A particle in a polyiamond of 44 triangles

·· ▲A ▼B ▲C ·· ▲D ▼E ▲F ·· ·· ··
·· ▼G ▲H ▼I ▲J ▼K ▲L ▼M ▲N ·· ··
·· ▲O ▼P ▲Q ▼R ▲S ▼T ▲U ▼V ▲W ▼X
▲Y ▼Z ▲a ▼b ▲c ▼d ▲e ▼f ▲g ▼h ··
·· ·· ▼i ·· ▼j ▲k ▼l ▲m ▼n ▲o ··
·· ·· ·· ·· ·· ▼p ▲q ▼r ·· ·· ··

These equilateral triangles of side 1 are joined along their common edges. Bound the lowest eigenvalue λ₁ of the continuum −∇² with hard walls. Which corners limit the accuracy?

Bounds are rounded outwards (lower ones down, upper ones up), and the tabulated levels μ are rounded down. Gaps come from the printed bounds.

The area is 11√3, so Faber–Krahn gives λ₁ ≥ 0.9535. Along the three lattice directions, chord lengths ℓ are at most (6, 5, 5) in Q, R and b; (6, 5, 4) in J, P, S, c, d and e; (5, 5, 4) in K, T, U, f and g. Each chord costs at least π²/ℓ², |∇ψ|² is 2/3 of the three squared derivatives' sum, and no triangle, listed or not, has a smaller Σ1/ℓ² than the first, so λ₁ ≥ (2π²/3)(1/36 + 1/25 + 1/25) ≥ 0.7091.

Crouzeix–Raviart functions are linear on each triangle and match only at edge midpoints. Their lowest level μ obeys μu = 16u − 4s, where s sums u over the other edges of an edge's two triangles. By Collatz–Wielandt, the largest s/u for any positive u on the 55 inner edges bounds μ from below:

edge | u | s | s/u ≤
AB | 5 | 8 + 9 = 17 | 3.400
AG | 8 | 5 + 24 = 29 | 3.625
BC | 9 | 5 + 27 = 32 | 3.556
CI | 27 | 9 + 39 + 53 = 101 | 3.741
DE | 12 | 34 + 10 = 44 | 3.667
DK | 34 | 12 + 58 + 57 = 127 | 3.736
EF | 10 | 12 + 24 = 36 | 3.600
FM | 24 | 10 + 49 + 29 = 88 | 3.667
GH | 24 | 8 + 39 + 41 = 88 | 3.667
HI | 39 | 27 + 24 + 41 + 53 = 145 | 3.718
HP | 41 | 24 + 39 + 32 + 57 = 152 | 3.708
IJ | 53 | 27 + 39 + 58 + 73 = 197 | 3.717
JK | 58 | 34 + 53 + 73 + 57 = 217 | 3.742
JR | 73 | 53 + 58 + 75 + 86 = 272 | 3.727
KL | 57 | 34 + 58 + 49 + 72 = 213 | 3.737
LM | 49 | 24 + 57 + 72 + 29 = 182 | 3.715
LT | 72 | 57 + 49 + 86 + 77 = 269 | 3.737
MN | 29 | 24 + 49 + 33 = 106 | 3.656
NV | 33 | 29 + 58 + 35 = 122 | 3.697
OP | 32 | 41 + 20 + 57 = 118 | 3.688
OZ | 20 | 32 + 13 + 27 = 72 | 3.600
PQ | 57 | 41 + 32 + 75 + 64 = 212 | 3.720
QR | 75 | 73 + 57 + 64 + 86 = 280 | 3.734
Qb | 64 | 57 + 75 + 46 + 61 = 239 | 3.735
RS | 86 | 73 + 75 + 86 + 87 = 321 | 3.733
ST | 86 | 72 + 86 + 87 + 77 = 322 | 3.745
Sd | 87 | 86 + 86 + 73 + 80 = 325 | 3.736
TU | 77 | 72 + 86 + 58 + 72 = 288 | 3.741
UV | 58 | 33 + 77 + 72 + 35 = 217 | 3.742
Uf | 72 | 77 + 58 + 74 + 59 = 268 | 3.723
VW | 35 | 33 + 58 + 16 + 23 = 130 | 3.715
WX | 16 | 35 + 23 = 58 | 3.625
Wh | 23 | 35 + 16 + 33 = 84 | 3.653
YZ | 13 | 20 + 27 = 47 | 3.616
Za | 27 | 20 + 13 + 46 + 20 = 99 | 3.667
ab | 46 | 64 + 27 + 20 + 61 = 172 | 3.740
ai | 20 | 27 + 46 = 73 | 3.650
bc | 61 | 64 + 46 + 73 + 44 = 227 | 3.722
cd | 73 | 87 + 61 + 44 + 80 = 272 | 3.727
cj | 44 | 61 + 73 + 30 = 164 | 3.728
de | 80 | 87 + 73 + 74 + 65 = 299 | 3.738
ef | 74 | 72 + 80 + 65 + 59 = 276 | 3.730
el | 65 | 80 + 74 + 44 + 45 = 243 | 3.739
fg | 59 | 72 + 74 + 33 + 40 = 219 | 3.712
gh | 33 | 23 + 59 + 40 = 122 | 3.697
gn | 40 | 59 + 33 + 35 + 21 = 148 | 3.700
jk | 30 | 44 + 44 + 23 = 111 | 3.700
kl | 44 | 65 + 30 + 23 + 45 = 163 | 3.705
kp | 23 | 30 + 44 + 9 = 83 | 3.609
lm | 45 | 65 + 44 + 35 + 24 = 168 | 3.734
mn | 35 | 40 + 45 + 24 + 21 = 130 | 3.715
mr | 24 | 45 + 35 + 9 = 89 | 3.709
no | 21 | 40 + 35 = 75 | 3.572
pq | 9 | 23 + 9 = 32 | 3.556
qr | 9 | 24 + 9 = 33 | 3.667

So μ ≥ 16 − 4×161/43 = 44/43, from ST. Liu's bound 1/λ₁ ≤ 1/μ + (0.1893h)² allows for what such functions miss on triangles of side h. With h = 1 it gives λ₁ ≥ 0.9870. From above, take a continuous piecewise linear ψ with these values on the lattice with h = 1/2, where dots lie on the wall:

         ·   ·   ·       ·   ·   ·
       ·   1   1   ·   ·   3   3   ·
     ·   1   3   3   ·   6   7   5   ·
       ·   3   6   8  10  12  11   6   ·
         ·   6  11  14  16  16  13   7   ·   ·   ·
       ·   5  10  14  18  19  17  13   7   2   ·
     ·   3   7  12  16  19  19  16  11   5   ·
   ·   1   3   6  10  15  17  16  12   6   ·
 ·   ·   ·   2   ·   8  13  14  12   7   ·
           ·   ·   ·   6  10   9   6   2   ·
             ·       ·   4   6   4   ·   ·   ·
                       ·   2   2   ·
                         ·   ·   ·

With Σψ² = 6896 and Σψψ′ = 19022 over neighbouring pairs, λ₁ ≤ 32(20688 − 19022)/(20688 + 19022) ≤ 1.343. On finer meshes, the same two methods give:

h | edges | μ | lower | upper | gap/upper | time
1/2 | 242 | 1.192 | 1.179 | 1.333 | 12% | 20 ms
1/4 | 1012 | 1.2285 | 1.225 | 1.281 | 4.4% | 40 ms
1/8 | 4136 | 1.242 | 1.241 | 1.264 | 1.8% | 0.1 s
1/16 | 16720 | 1.24855 | 1.2483 | 1.2568 | 0.68% | 1.5 s (also bounding λ₂ to λ₅)

The finest mesh also proves λ₂ ≥ ρ = 2.67. For a normalized trial state u of energy Λ < ρ and a field σ with div σ = −Λu, let η² = ∫|σ − ∇u|². Lehmann–Goerisch gives 1/λ₁ ≤ 1/Λ + ρη²/(Λ²(ρ − Λ)).

degree | triangles | η² | lower | upper Λ | gap/upper | time
2 | 176 | 0.016 | 1.234 | 1.264 | 2.4% | 20 ms
4 | 176 | 0.00393 | 1.2475 | 1.254971 | 0.60% | 50 ms
2 | 324, graded | 0.0021 | 1.2504 | 1.2544 | 0.32% | 30 ms
4 | 472, graded | 1.9×10⁻⁵ | 1.252505 | 1.252541 | 0.0029% | 0.1 s

At a corner of angle θ, ψ grows as r to the power 180°/θ. With degree 4 and no grading, the small triangles that touch singular corners hold these shares of η²:

corner shared by | angle | exponent | share
CDIJK | 300° | 3/5 | 45.2%
abcij | 300° | 3/5 | 41.1%
ghno | 240° | 3/4 | 3.5%
NVWX | 240° | 3/4 | 3.3%
GHOP | 240° | 3/4 | 3.1%
mnor | 240° | 3/4 | 2.5%
YZai | 240° | 3/4 | 0.8%
the other seven together | – | – | 0.1%

The rest of the mesh holds 0.4%.